A stack of two layers of electrons and holes

Fermions with the Coulomb interaction fill parallel planes, each with density 1/(πr_s²) and a neutralizing background in that plane, with no tunnelling. In Hartree units, we bound the ground-state energy per particle, ε, for d = 4, 8 and 20.

Layer | Height z | Charge | r_s | Flavours | Principal masses
1 | 0 | −1 | 10 | 1 | 1, 4
2 | d | 1 | 10 | 2 | 1, 4

Bounds on ε are rounded outwards (lower ones down, upper ones up). Gaps and the trial's gain come from the printed numbers.

A layer with ν flavours has kinetic energy at least t = 1/(ν m r_s²), and its Fermi sea has the exchange energy −8/(3π√ν r_s), with m the masses' geometric mean and exchange reduced by the ellipse. From above, each layer is independently a sea, a polarized sea or a crystal (a polarized determinant of Gaussians on a triangular lattice). Let x be its share of the particles.

Layer | Share x | t | Exchange | Best state | Kinetic | Potential
1 | 1/2 | 0.00500 | −0.0824 | crystal | 0.01252 | −0.09940
2 | 1/2 | 0.00250 | −0.0583 | crystal | 0.01252 | −0.09940
So Σxt = 0.00375 and ε ≤ −0.0868.

From below (Onsager, Lieb–Narnhofer), smear each charge of layer i, and its background, over a ball of radius Rᵢ, and let zᵢⱼ be the layers' distances. By Newton's theorem that can only lower repulsion, and leaves attraction alone if Rᵢ + Rⱼ ≤ zᵢⱼ. The smeared energy is positive, once the self-energies 3x/(5R) are added. A sheet's potential is −2πn|z|, so unsmearing the backgrounds costs xᵢ⟨|zᵢⱼ + h − h′| − zᵢⱼ⟩/r_s,j² for each ordered pair of layers, h and h′ being heights in their balls. Within a layer that's 18xR/(35r_s²). For hollow shells 3/5 and 18/35 become 1/2 and 2/3.

d = 4 | 1 | 2
R | 2 | 2
R/r_s | 0.20 | 0.20
self-energy | 0.15000 | 0.15000
own background | 0.00514 | 0.00514
Opposite charges about touch for 1–2 (2 + 2 ≤ 4). No two layers' balls overlap. So ε ≥ 0.00375 − 0.30000 − 0.01028, which certifies −0.3066.

d = 8 | 1 | 2
R | 4 | 4
R/r_s | 0.40 | 0.40
self-energy | 0.07500 | 0.07500
own background | 0.01029 | 0.01029
Opposite charges about touch for 1–2 (4 + 4 ≤ 8). No two layers' balls overlap. So ε ≥ 0.00375 − 0.15000 − 0.02058, which certifies −0.1669.

d = 20 | 1 | 2
R | 10 | 10
R/r_s | 1.0 | 1.0
self-energy | 0.03000 | 0.03000
own background | 0.02571 | 0.02571
Opposite charges about touch for 1–2 (10 + 10 ≤ 20). No two layers' balls overlap. So ε ≥ 0.00375 − 0.06000 − 0.05142, which certifies −0.1077.

ε ≥ | d = 4 | d = 8 | d = 20
equal shells | −0.2596 (R = 2) | −0.1480 (R = 4) | −0.1118 (R = 8.7)
unequal shells | −0.2596 | −0.1480 | −0.1118
unequal balls | −0.3066 | −0.1669 | −0.1077
best gap/0.0906, the trial's gain over Σxt | 191% | 68% | 23%